Two-electron density-matrix bounds for 1-azabutadiene (H₂CCHCHNH) with its C1–C2–C3–N dihedral at 120°, (8e, 8o)

The model geometry is planar Cs, with these bond lengths in Å: C1–C2 1.33; C2–C3 1.46; C3–N 1.26; C1–H1 1.08; C1–H2 1.08; C2–H3 1.08; C3–H4 1.09; N–H5 1.02. Angles: C3–C2–C1 123°, N–C3–C2 128°, H3–C2–C1 121°, H1–C1–C2 122°, H2–C1–C2 121°, H4–C3–C2 116°, H5–N–C3 114°. Dihedrals: N–C3–C2–C1 180°, C3–C2–C1–H1 180°, H5–N–C3–C2 0°. From there the two halves turn rigidly about C2–C3, until the dihedral C1–C2–C3–N is 120°. H is the Coulomb Hamiltonian of 8 electrons in the 8 natural orbitals of a singlet CASSCF/6-31G solution, with 11 inner orbitals kept full. This finite model is defined by its integrals in double precision, and its lower bounds say nothing about the continuum.

Orbitals (main atomic weights):
1: σ(C2–C3); C2 2p 32%, C3 2s 27%, C3 2p 23%
2: σ(C3–H4); C3 2p 49%, H4 1s 36%
3: π(C–C, C–N); C2 2p 28%, C3 2p 27%, N 2p 23%
4: π(C1–C2, C3–N); N 2p 32%, C1 2p 28%, C2 2p 21%
5: π*(C1–C2, C3–N); C1 2p 28%, N 2p 27%, C3 2p 25%
6: π*(C–C, C–N); C2 2p 29%, C3 2p 29%, C1 2p 22%
7: σ*(C2–C3, C3–H4); H4 1s 41%, C3 2s 29%
8: σ*(C2–C3); C3 2p 41%, C2 2p 22%, C2 2s 15%

The determinant Φ with occupations |22220000⟩ lies at −170.8336 hartree. E is H's lowest singlet eigenvalue, in millihartree (mEh) from there, and −E will be called the correlation energy. How closely does each positivity condition bound E, and what does it forbid?

Energy bounds are rounded outwards (lower ones down, upper ones up). The gaps and percentages that follow come from the printed numbers, and are rounded down where marked ≥.

⟨H⟩ is linear in the one- and two-electron density matrices (the moments), so its minimum under conditions that every state obeys is a lower bound, here certified in interval arithmetic. The minimizing moments are called the optimum. With annihilators a, occupations n = a†a and their total N, ⟨B†B⟩ ≥ 0 for any linear combination B of monomials aa (D), a†a† (Q) or a†a (G). For aaa (T1) or a†aa (T2), the three-electron terms cancel in ⟨B†B + BB†⟩ ≥ 0. The moments are spin-invariant, and obey the sum rules ⟨X(N − 8)⟩ = ⟨XS_z⟩ = 0 for X = 1 or a†a. So the 8 electrons form 10 singlet and 18 triplet pairs, as do the 8 holes. The 1,108 distinct moments fill blocks of these sizes.
operators | size
D, Q, spin 0 | 36
D, Q, spin 1 | 28
G, spin 0 | 64
G, spin 1 | 64
T1, spin 1/2 | 168
T1, spin 3/2 | 56
T2, spin 1/2 | 512
T2, spin 3/2 | 224

H couples Φ by V = 148 mEh to a function with occupations |22111100⟩ that lies Δ = 1031 above it, so those two alone reach about Δ/2 − √(V² + Δ²/4) = −21. Full CI (1,764 singlet functions) gives a state Ψ with the leading weights |22220000⟩ 0.890, |22111100⟩ 0.041, |22202000⟩ 0.019, |22022000⟩ 0.010, |22200200⟩ 0.0084, |22020200⟩ 0.0067 and occupations 1.982, 1.978, 1.916, 1.897, 0.108, 0.081, 0.021, 0.017. Ψ proves E ≤ −107.676 and is numerically exact, so a lower bound's gap to that is its own slack. Among cheaper upper bounds, CISD (153 functions) gives −100.2, CISDT (569 functions) gives −100.6 and CISDTQ (1,195 functions) gives −107.499.

In the ladder, Pauli caps each spin orbital at one electron. An eigenvalue is the least value of a condition's mean square over B with coefficients of norm 1, and the last column has those below −10⁻⁵ of the next two conditions, at each optimum.
conditions | E ≥ | gap | gap over −E | seconds | eigenvalues
D | −3344 | 3236.324 | 3006% | 1.0 | Q −2.9, G −12
D+Pauli | −2533 | 2425.324 | 2252% | 1.1 | Q −1.0, G −5.8
DQ | −561 | 453.324 | 421% | 1.2 | G −1.6, T1 −0.49
DG | −122.52 | 14.844 | 14% | 1.5 | Q −0.035, T1 −0.032
DQG | −118.59 | 10.914 | 10% | 1.6 | T1 −0.0061, T2 −0.0094
DQG+T1 | −110.52 | 2.844 | 2.6% | 3.3 | T2 −0.0030
DQG+T2 | −107.893 | 0.217 | 0.20% | 29 | –
DQG+T1+T2 | −107.893 | 0.217 | 0.20% | 31 | –

D alone lets orbital 2 [σ(C3–H4)] hold 3.81 electrons, and Pauli closes 25% of the D gap.

The D+Pauli optimum violates Q, for example on orbitals 1 [σ(C2–C3)], 2 [σ(C3–H4)] and 3 [π(C–C, C–N)]. Take B₁ = a†₂↑a†₃↑ and B₂ = a†₁↑a†₂↑.
rounded mean of | Ψ | D+Pauli
B₁†B₁ = (1−n₂↑)(1−n₃↑) = 1 − n₂↑ − n₃↑ + n₂↑n₃↑ | 0.001 | −0.085
B₂†B₂ = (1−n₁↑)(1−n₂↑) = 1 − n₁↑ − n₂↑ + n₁↑n₂↑ | 0.000 | −0.182
B₁†B₂ = (1 − n₂↑)a†₁↑a₃↑ | 0.000 | −0.681
The last column's −0.182 for B₂ is already impossible, and the cross term makes it worse. For B = B₁ + B₂, ⟨B†B⟩ = −0.085 − 0.182 − 2×0.681 = −1.629, against 0.001 in Ψ. In all, Q closes 81% of the D+Pauli gap. Imposing this 2×2 block alone gives E ≥ −2444, or 4.5% of the gain from Q. All of Q on these 3 orbitals gives E ≥ −1857, or 34% of that gain.

The DQ optimum violates G, for example on orbitals 3 [π(C–C, C–N)], 4 [π(C1–C2, C3–N)], 5 [π*(C1–C2, C3–N)] and 6 [π*(C–C, C–N)]. Take B₁ = a†₆↑a₅↑, B₂ = a†₃↑a₄↑ and B₃ = a†₅↓a₆↓.
rounded mean of | Ψ | DQ
B₁†B₁ = n₅↑(1−n₆↑) = n₅↑ − n₅↑n₆↑ | 0.052 | 0.239
B₂†B₂ = (1−n₃↑)n₄↑ = n₄↑ − n₃↑n₄↑ | 0.040 | 0.223
B₃†B₃ = (1−n₅↓)n₆↓ = n₆↓ − n₅↓n₆↓ | 0.038 | 0.175
B₁†B₂ = a†₅↑a₆↑a†₃↑a₄↑ = a†₃↑a†₅↑a₆↑a₄↑ | −0.021 | −0.159
B₁†B₃ = a†₅↑a₆↑a†₅↓a₆↓ = a†₅↑a†₅↓a₆↓a₆↑ | 0.021 | −0.121
B₂†B₃ = a†₄↑a₃↑a†₅↓a₆↓ = a†₄↑a†₅↓a₆↓a₃↑ | −0.019 | −0.208
For B = B₁ + B₂ + B₃, the last column gives ⟨B†B⟩ = 0.239 + 0.223 + 0.175 − 2×0.159 − 2×0.121 − 2×0.208 = −0.339, against 0.092 in Ψ. In all, G closes 98% of the DQ gap. Imposing this 3×3 block alone gives E ≥ −558, or 0.7% of the gain from G. All of G on these 4 orbitals gives E ≥ −458, or 23% of that gain.

The DG optimum violates Q, for example on orbitals 1 [σ(C2–C3)], 4 [π(C1–C2, C3–N)] and 5 [π*(C1–C2, C3–N)]. Take B₁ = a†₅↑a†₅↓, B₂ = a†₄↑a†₄↓ and B₃ = a†₁↑a†₁↓.
rounded mean of | Ψ | DG
B₁†B₁ = (1−n₅↑)(1−n₅↓) = 1 − n₅↑ − n₅↓ + n₅↑n₅↓ | 0.9238 | 0.9211
B₂†B₂ = (1−n₄↑)(1−n₄↓) = 1 − n₄↑ − n₄↓ + n₄↑n₄↓ | 0.0297 | 0.0361
B₃†B₃ = (1−n₁↑)(1−n₁↓) = 1 − n₁↑ − n₁↓ + n₁↑n₁↓ | 0.0046 | 0.0060
B₁†B₂ = a₅↓a₅↑a†₄↑a†₄↓ = a†₄↑a†₄↓a₅↓a₅↑ | −0.1352 | −0.1593
B₁†B₃ = a₅↓a₅↑a†₁↑a†₁↓ = a†₁↑a†₁↓a₅↓a₅↑ | −0.0129 | −0.0612
B₂†B₃ = a₄↓a₄↑a†₁↑a†₁↓ = a†₁↑a†₁↓a₄↓a₄↑ | 0.0031 | −0.0010
For B = B₁ + 3B₂ + 4B₃, the last column gives ⟨B†B⟩ = 0.9211 + 9×0.0361 + 16×0.0060 − 6×0.1593 − 8×0.0612 − 24×0.0010 = −0.1274, against 0.4247 in Ψ. In all, Q closes 26% of the DG gap. Imposing this 3×3 block alone gives E ≥ −122.47, or 1.3% of the gain from Q. All of Q on these 3 orbitals gives E ≥ −122.47, or 1.3% of that gain.

The DQG optimum violates T1, for example on orbitals 2 [σ(C3–H4)], 7 [σ*(C2–C3, C3–H4)] and 8 [σ*(C2–C3)]. For B = a₈↑a₇↑a₂↑ (braces are anticommutators), {B†, B} = n₂↑n₇↑n₈↑ + (1−n₂↑)(1−n₇↑)(1−n₈↑) = 1 − n₂↑ − n₇↑ − n₈↑ + n₂↑n₇↑ + n₂↑n₈↑ + n₇↑n₈↑ has the mean 0.0006 in Ψ, but −0.0016 in that optimum. In all, T1 closes 74% of the DQG gap. Imposing this inequality alone gives E ≥ −118.38, or 2.6% of the gain from T1. All of T1 on these 3 orbitals gives E ≥ −118.37, or 2.7% of that gain.

The DQG optimum violates T2, for example on orbitals 1 [σ(C2–C3)], 2 [σ(C3–H4)] and 8 [σ*(C2–C3)]. Take B₁ = a†₁↓a₈↑a₂↑ and B₂ = a†₂↓a₈↑a₂↑.
rounded mean of | Ψ | DQG
{B₁†, B₁} = (1−n₁↓)n₂↑n₈↑ + n₁↓(1−n₂↑)(1−n₈↑) = n₁↓ − n₁↓n₂↑ − n₁↓n₈↑ + n₂↑n₈↑ | 0.0080 | 0.0064
{B₂†, B₂} = n₂↑(1−n₂↓)n₈↑ + (1−n₂↑)n₂↓(1−n₈↑) | 0.0027 | 0.0007
{B₁†, B₂} = −[n₂↑n₈↑ − (1−n₂↑)(1−n₈↑)]a†₂↓a₁↓ = (1 − n₂↑ − n₈↑)a†₂↓a₁↓ | 0.0033 | 0.0039
In the last column the cross term's size exceeds the Cauchy–Schwarz limit √(0.0064×0.0007) = 0.0021. For B = B₁ − 2B₂, ⟨B†B + BB†⟩ = 0.0064 + 4×0.0007 − 4×0.0039 = −0.0064, against 0.0056 in Ψ. In all, T2 closes 98% of the DQG gap. Imposing this 2×2 block alone gives E ≥ −118.47, or 1.1% of the gain from T2. All of T2 on these 3 orbitals gives E ≥ −118.36, or 2.2% of that gain.

T2 closes 92% of the DQG+T1 gap. Its eigenvalue −0.0030 at that optimum belongs to B = 0.31 a†₅↓a₆↓a₄↑ + 0.27 a†₅↑a₆↑a₄↑ − 0.23 a†₃↓a₄↓a₄↑ + 0.22 a†₆↑a₅↑a₄↑ + 0.21 a†₆↓a₅↓a₄↑ + …

The optima's moments, here and above, are uncertified. In this selection, n with no arrow counts both spins, and S is an orbital's spin.
rounded mean of | Ψ | DQG+T1+T2 | DQG+T1 | DQG | DQ
n₁ | 1.982 | 1.982 | 1.981 | 1.976 | 1.537
n₂ | 1.978 | 1.978 | 1.975 | 1.976 | 1.577
n₃ | 1.916 | 1.916 | 1.915 | 1.914 | 1.308
n₄ | 1.897 | 1.896 | 1.893 | 1.886 | 1.189
n₅ | 0.108 | 0.109 | 0.114 | 0.118 | 0.816
n₆ | 0.081 | 0.081 | 0.081 | 0.084 | 0.687
n₇ | 0.021 | 0.021 | 0.022 | 0.024 | 0.421
n₈ | 0.017 | 0.017 | 0.018 | 0.022 | 0.464
a†₅↑a†₅↓a₄↓a₄↑ | −0.135 | −0.136 | −0.138 | −0.155 | 0.021
a†₅↑a†₅↓a₃↓a₃↑ | −0.102 | −0.102 | −0.102 | −0.097 | −0.099
a†₆↑a†₆↓a₄↓a₄↑ | −0.093 | −0.092 | −0.092 | −0.092 | −0.095
S₅·S₆ | −0.031 | −0.031 | −0.029 | −0.028 | 0.087
S₃·S₄ | −0.031 | −0.031 | −0.029 | −0.029 | 0.056

So −107.893 ≤ E ≤ −107.676. CISD provably holds at least 100.2/118.59 ≥ 84.4% of the correlation energy by DQG, and 100.2/107.893 ≥ 92.8% by DQG+T1+T2.